⁴⁵Ti in Elliott's model with Majorana exchange and pairing: Casimir bounds

⁴⁵Ti is modelled as two protons and three neutrons in the pf shell, a finite basis of ten oscillator orbitals, outside ⁴⁰Ca. In MeV,
H = −0.01 Q·Q − M − 0.4 P,
where Q = Σ √(16π/5) r²Y₂ is Elliott's quadrupole operator within the shell (oscillator length 1), M sums the exchange of positions over all pairs, and P is isovector pairing, which has the eigenvalue 10 on one fully coherent L = S = 0 pair. Bound the ground-state energy E.

Bounds are rounded outwards (lower ones down, upper ones up). Gaps come from the printed numbers.

E is at least the sum of the terms' separate minima, which group theory bounds. Q·Q = 4C − 3L(L + 1) ≤ 4C, with the SU(3) Casimir C = λ² + μ² + λμ + 3λ + 3μ. The orbital symmetry is a Young diagram of 5 boxes, with at most four columns (for the four spin–isospin states). Its greatest C comes from giving its rows to orbitals (n_z, n_x, n_y) in an extreme order, with λ = Σ(n_z − n_x) and μ = Σ(n_x − n_y). For [4 1],
4·(3,0,0) + (2,1,0) = (14, 1, 0), so (λ, μ) = (13, 1) and C = 225.
M is fixed by the diagram, as pairs in a row minus pairs in a column: 6 − 1 = 5.
The six diagrams are:
diagram | quanta | (λ, μ) | C | M | −0.04 C − M
[4 1] | (14, 1, 0) | (13, 1) | 225 | 5 | −14
[3 2] | 3·(3,0,0) + 2·(2,1,0) = (13, 2, 0) | (11, 2) | 186 | 2 | −9.44
[3 1 1] | 3·(3,0,0) + (2,1,0) + (2,0,1) = (13, 1, 1) | (12, 0) | 180 | 0 | −7.2
[2 2 1] | 2·(3,0,0) + 2·(2,1,0) + (2,0,1) = (12, 2, 1) | (10, 1) | 144 | −2 | −3.76
[2 1 1 1] | 2·(3,0,0) + (2,1,0) + (2,0,1) + (1,2,0) = (11, 3, 1) | (8, 2) | 114 | −5 | 0.44
[1 1 1 1 1] | (3,0,0) + (2,1,0) + (2,0,1) + (1,2,0) + (1,1,1) = (9, 4, 2) | (5, 2) | 60 | −10 | 7.6

The SO(5) quasi-spin Casimir gives P = (5 − v)(41 − v)/8 + [t(t + 1) − T(T + 1)]/2, when v nucleons of isospin t are unpaired. For T ≥ 1/2, its greatest values are 20 at (v, t, T) = (1, 1/2, 1/2), 37/2 at (1, 1/2, 3/2), 16 at (1, 1/2, 5/2), 11 at (3, 3/2, 1/2) and 19/2 at (3, 1/2, 1/2). Together, E ≥ −14 − 0.4·20 = −22 MeV.

The density-matrix conditions DQG (⟨O†O⟩ ≥ 0 for O quadratic in the nucleon operators) and T1, T2 (⟨O†O + OO†⟩ ≥ 0 for cubic O), averaged over isospin with ⟨T²⟩ ≥ 3/4, treat the terms together. The caps Q·Q ≤ 900, M ≤ 5 and P ≤ 20 can be added to them. Gaps to the best upper bound are shares of the quadrupole energy's cap, 9 MeV, and the relaxations' means are uncertified.
method | bound | gap | ⟨Q·Q⟩ | ⟨M⟩ | ⟨P⟩ | time
separate minima | ≥ −22.00 | 55% | – | – | – | –
DQG | ≥ −25.30 | 92% | 897.73 | 6.48 | 24.59 | 0.3 s
DQG, caps | ≥ −21.92 | 54% | 891.93 | 5.00 | 20.00 | 0.3 s
DQG, T1, T2 | ≥ −22.16 | 57% | 835.51 | 5.62 | 20.46 | 28 s
DQG, T1, T2, caps | ≥ −21.49 | 50% | 848.77 | 5.00 | 20.00 | 28 s
Hartree–Fock | ≤ −14.39 | – | 819.36 | 5.00 | 3.00 | 0.4 s
diagonalization | ≤ −17.02 | – | 696.36 | 4.47 | 13.99 | 1 s

The DQG optimum exceeds M's cap by 1.48 and P's cap by 4.59. Adding one cap alone raises its bound to −23.37 for M and −23.92 for P, and the other changes nothing to these digits. With T1 and T2, the optimum exceeds M's cap by 0.62 and P's cap by 0.46. In the best trial state, the terms fall short of their caps by 0.01·(900 − 696.36) ≈ 2.04 MeV (Q·Q), 1·(5 − 4.47) ≈ 0.53 MeV (M) and 0.4·(20 − 13.99) ≈ 2.40 MeV (P). In all, −21.49 ≤ E ≤ −17.02 MeV, with the lower bound from the row for DQG, T1, T2 and caps, whose own certificate isn't printed. Since no other term can pass its cap, the ground state has ⟨Q·Q⟩ ≥ (17.02 − 1·5 − 0.4·20)/0.01 ≥ 402.